Bazley's bounds for two particles on a 4-sphere, with inverse-quartic repulsion

Two spin-½ fermions on the surface of a 4-sphere in ℝ⁵ have H = −½(∇₁² + ∇₂²) + V, with V = 20/r⁴ along the chord r, for unit radius. E is the lowest level of symmetry ³Dᵉ, whose states are functions of r times x₁y₁ − x₂y₂.

Bounds are rounded outwards (lower ones down, upper ones up); a tiny safety margin can shift even round values. Gaps come from the printed numbers.

Write the state as f(r) times the free state with orbital momenta 0 and 2. On f, H = 5 + K + V, and means ⟨…⟩ have the weight r⁵(4 − r²)² on [0, 2]. Here Krᵏ = ¼k(k + 10) rᵏ − k(k + 4) rᵏ⁻², so Kr² = −12 + 6r². ⟨Krᵏ⟩ = 0 gives ⟨r⁻⁴⟩ = 5/8, ⟨r⁻²⟩ = 5/8, ⟨r²⟩ = 2, ⟨r⁴⟩ = 32/7, ⟨r⁶⟩ = 80/7 and ⟨r⁸⟩ = 640/21.

K has eigenfunctions f₀ = 1 and f₁ = 1 − (1/2)r², at 0 and 6, and ⟨f₁²⟩ = ⟨1 − r² + (1/4)r⁴⟩ = 1 − 2 + 8/7 = 1/7. If P projects on the first n, Schwarz's inequality gives Bazley's V ≥ P(PV⁻¹P)⁻¹P. K plus this smaller operator is an n × n matrix with all other levels untouched, so its levels are lower bounds. V⁻¹ = r⁴/20 needs
⟨f₀|r⁴|f₀⟩ = ⟨r⁴⟩ = 32/7
⟨f₀|r⁴|f₁⟩ = ⟨r⁴ − (1/2)r⁶⟩ = 32/7 − 40/7 = −8/7
⟨f₁|r⁴|f₁⟩ = ⟨r⁴ − r⁶ + (1/4)r⁸⟩ = 32/7 − 80/7 + 160/21 = 16/21.
Normalized, V⁻¹ ≈ [[0.2286, −0.1512], [−0.1512, 0.2667]], which is inverted before rounding.
n = 1 gives the level 20/(32/7) ≈ 4.375 < 6, so E − 5 ≥ 4.375.
For n = 2, inverting and adding K gives [[7.0000, 3.9686], [3.9686, 12.0000]], with lowest eigenvalue 9.5 − √(2.5² + 3.9686²) ≈ 4.810 < 14, so E − 5 ≥ 4.809.

From above, ⟨1/r⁴ − (1/2)/r²⟩ = 5/8 − 5/16 = 5/16 and ⟨1/r⁴ − 1/r² + 1/4⟩ = 5/8 − 5/8 + 1/4 = 1/4 give the Ritz matrix [[12.500, 16.536], [16.536, 41.000]], with lowest eigenvalue 26.75 − √(14.25² + 16.536²) ≈ 4.921. Here are the bounds on E − 5, with gaps relative to V's shift of this level, about 4.82.
n | lower | upper | gap
1 | 4.375 | 12.501 | 169%
2 | 4.809 | 4.922 | 2.3%
4 | 4.8209 | 4.8289 | 0.17%
8 | 4.824534 | 4.824577 | 0.00089%
16 | 4.824540596 | 4.824540644 | 1.0×10⁻⁶%
32 | 4.82454060233 | 4.82454060234 | 2.1×10⁻¹⁰%
Altogether 9.82454060233 ≤ E ≤ 9.82454060234.